Density-matrix conditions for thiazole in the Hubbard model

The molecule is C₃H₃NS, with the SMILES c1cscn1. Its five heavy atoms, numbered in that order, have one π orbital each, and the five bonds are 1–2–3–4–5 and 1–5. The Hamiltonian is H = −t Σ hᵢⱼ + Σ εᵢnᵢ + U Σ nᵢ↑nᵢ↓, where hᵢⱼ = Σσ (c†ᵢσ cⱼσ + h.c.) hops along a bond. Here t = 1 and U = 8, so energies are in units of t. The site energy εᵢ is −5 on sulfur 3, −0.5 on nitrogen 5, and 0 elsewhere.

We bound E₀, the lowest energy of this finite lattice model with six π electrons and any spin, by minimizing ⟨H⟩ under conditions that every two-electron density matrix obeys. The dual solutions are verified in interval arithmetic.

Bounds are rounded outwards (lower ones down, upper ones up). Gaps, gains and their percentages come from the printed numbers.

The Hückel levels are −5.389, −1.714, −0.679, 0.816 and 1.466, so six free electrons close a shell below a gap of 1.495. The best determinant found, which breaks spin symmetry with |n↑ − n↓| up to 0.94, gives E₀ ≤ −3.6359 and a numerical eigenvector of spin 0 over 100 determinants gives E₀ ≤ −4.0681, a correlation energy of 0.4322.

Averaged over spin rotations, the one- and two-electron density matrices have 190 distinct entries, which fix ⟨H⟩ and are tied by ⟨Σnᵢ⟩ = 6 and ⟨c†c(Σnᵢ − 6)⟩ = 0. Condition D asks for ⟨A†A⟩ ≥ 0 for every combination A of products cc, which gives blocks of 15 singlet and 10 triplet pairs. Alone, it lets all 15 electron pairs take the ground state of two electrons with the one-body terms divided by 5. That energy is at least −1.4504 for a singlet and −1.4205 for a triplet, so E₀ ≥ 15×(−1.4504) = −21.7560. This puts 3.86 electrons in one orbital.

Q does the same for c†c†, and G for c†c less a constant, with 25 charge and 25 spin operators. T1 and T2 ask for ⟨A†A + AA†⟩ ≥ 0 with A made of ccc or of c†cc, in which three-electron terms cancel; T2 has 125 spin-½ and 50 spin-3/2 operators.

conditions | largest block | seconds | E₀ ≥ | gap/correlation energy
DQ | 15 | 0.07 | −4.846 | 180%
DG | 25 | 0.1 | −4.779 | 164%
DQG | 25 | 0.2 | −4.1701 | 24%
DQG + T1 | 40 | 0.3 | −4.0827 | 3.4%
DQG + T2 terms within a bond | 35 | 0.2 | −4.1578 | 21%
DQG + T2 terms on any two atoms | 65 | 0.3 | −4.1011 | 7.6%
DQG + T1 + T2 | 125 | 1.2 | −4.0693 | 0.28%

The optima found violate the missing conditions by these lowest eigenvalues, for A with a unit vector of coefficients over distinct products of spin orbitals.

optimum | Q (singlet, triplet) | G (charge, spin) | T1 (spin ½, 3/2) | T2 (spin ½, 3/2)
D | −2.0, −2.0 | −5.6, −7.7 | −2.0, −2.0 | −7.7, −7.7
DQ | imposed | −0.42, −0.42 | −0.23, −0.17 | −0.49, −0.42
DG | −0.12, −0.058 | imposed | −0.084, −0.037 | −0.14, −0.10
DQG | imposed | imposed | −0.046, −0.018 | −0.067, −0.048
DQG + T1 | imposed | imposed | imposed | −0.014, −0.0017

A most violated T2 operator at the DQG optimum has 10%, 75% and 15% of its weight on one, two and three atoms. Of the 0.1008 that T1 and T2 gain together, T1 alone brings 87% and T2 within bonds 12%. Taking one block out of DQG lowers its unrounded bound by 0.536 for Q's singlets, 0.109 for G's spin block, 0.072 for G's charge block, 0.006 for D's singlets and 0.006 for Q's triplets, and by under 0.001 for D's triplets. Some of the uncertified optimal moments compare with the trial state's as follows.

moment | DQ | DQG | all five | trial state
⟨n₁⟩ | 1.030 | 1.012 | 1.011 | 1.011
⟨n₂⟩ | 1.041 | 1.033 | 1.032 | 1.031
⟨n₃⟩ | 1.844 | 1.895 | 1.905 | 1.906
⟨n₄⟩ | 1.038 | 1.030 | 1.026 | 1.026
⟨n₅⟩ | 1.047 | 1.030 | 1.026 | 1.026
⟨n₁↑n₁↓⟩ | 0.059 | 0.050 | 0.050 | 0.050
⟨n₂↑n₂↓⟩ | 0.070 | 0.063 | 0.061 | 0.061
⟨n₃↑n₃↓⟩ | 0.844 | 0.895 | 0.906 | 0.906
⟨n₄↑n₄↓⟩ | 0.069 | 0.062 | 0.060 | 0.059
⟨n₅↑n₅↓⟩ | 0.069 | 0.060 | 0.059 | 0.059
⟨h₁₂⟩ | 1.107 | 0.835 | 0.855 | 0.856
⟨h₁₅⟩ | 0.643 | 0.633 | 0.523 | 0.518
⟨h₂₃⟩ | 0.567 | 0.455 | 0.434 | 0.432
⟨h₃₄⟩ | 0.574 | 0.461 | 0.442 | 0.441
⟨h₄₅⟩ | 1.104 | 0.841 | 0.862 | 0.863
⟨S₁·S₂⟩ | −0.884 | −0.557 | −0.581 | −0.584
⟨S₁·S₅⟩ | −0.343 | −0.321 | −0.246 | −0.243
⟨S₂·S₃⟩ | −0.077 | −0.023 | −0.022 | −0.022
⟨S₃·S₄⟩ | −0.079 | −0.024 | −0.023 | −0.023
natural occupation 2 | 1.667 | 1.573 | 1.549 | 1.549
natural occupation 3 | 1.652 | 1.419 | 1.428 | 1.427
natural occupation 4 | 0.348 | 0.583 | 0.565 | 0.564
natural occupation 5 | 0.348 | 0.431 | 0.461 | 0.462

As the electron number N varies, the first three rungs give these lower bounds. A dash marks a correlation energy that is too small to divide by.

N | best determinant | trial spin | E₀ ≤ | DQ | DG | DQG | last gap/correlation energy
4 | −7.755 | 1 | −8.248 | −9.117 | −8.732 | −8.633 | 78%
5 | −6.763 | 1/2 | −7.323 | −8.446 | −8.062 | −7.740 | 74%
6 | −3.6359 | 0 | −4.0681 | −4.846 | −4.779 | −4.1701 | 24%
7 | 3.208 | 1/2 | 2.770 | 2.372 | 0.809 | 2.614 | 36%
8 | 10.719 | 1 | 10.719 | 10.718 | 8.248 | 10.718 | –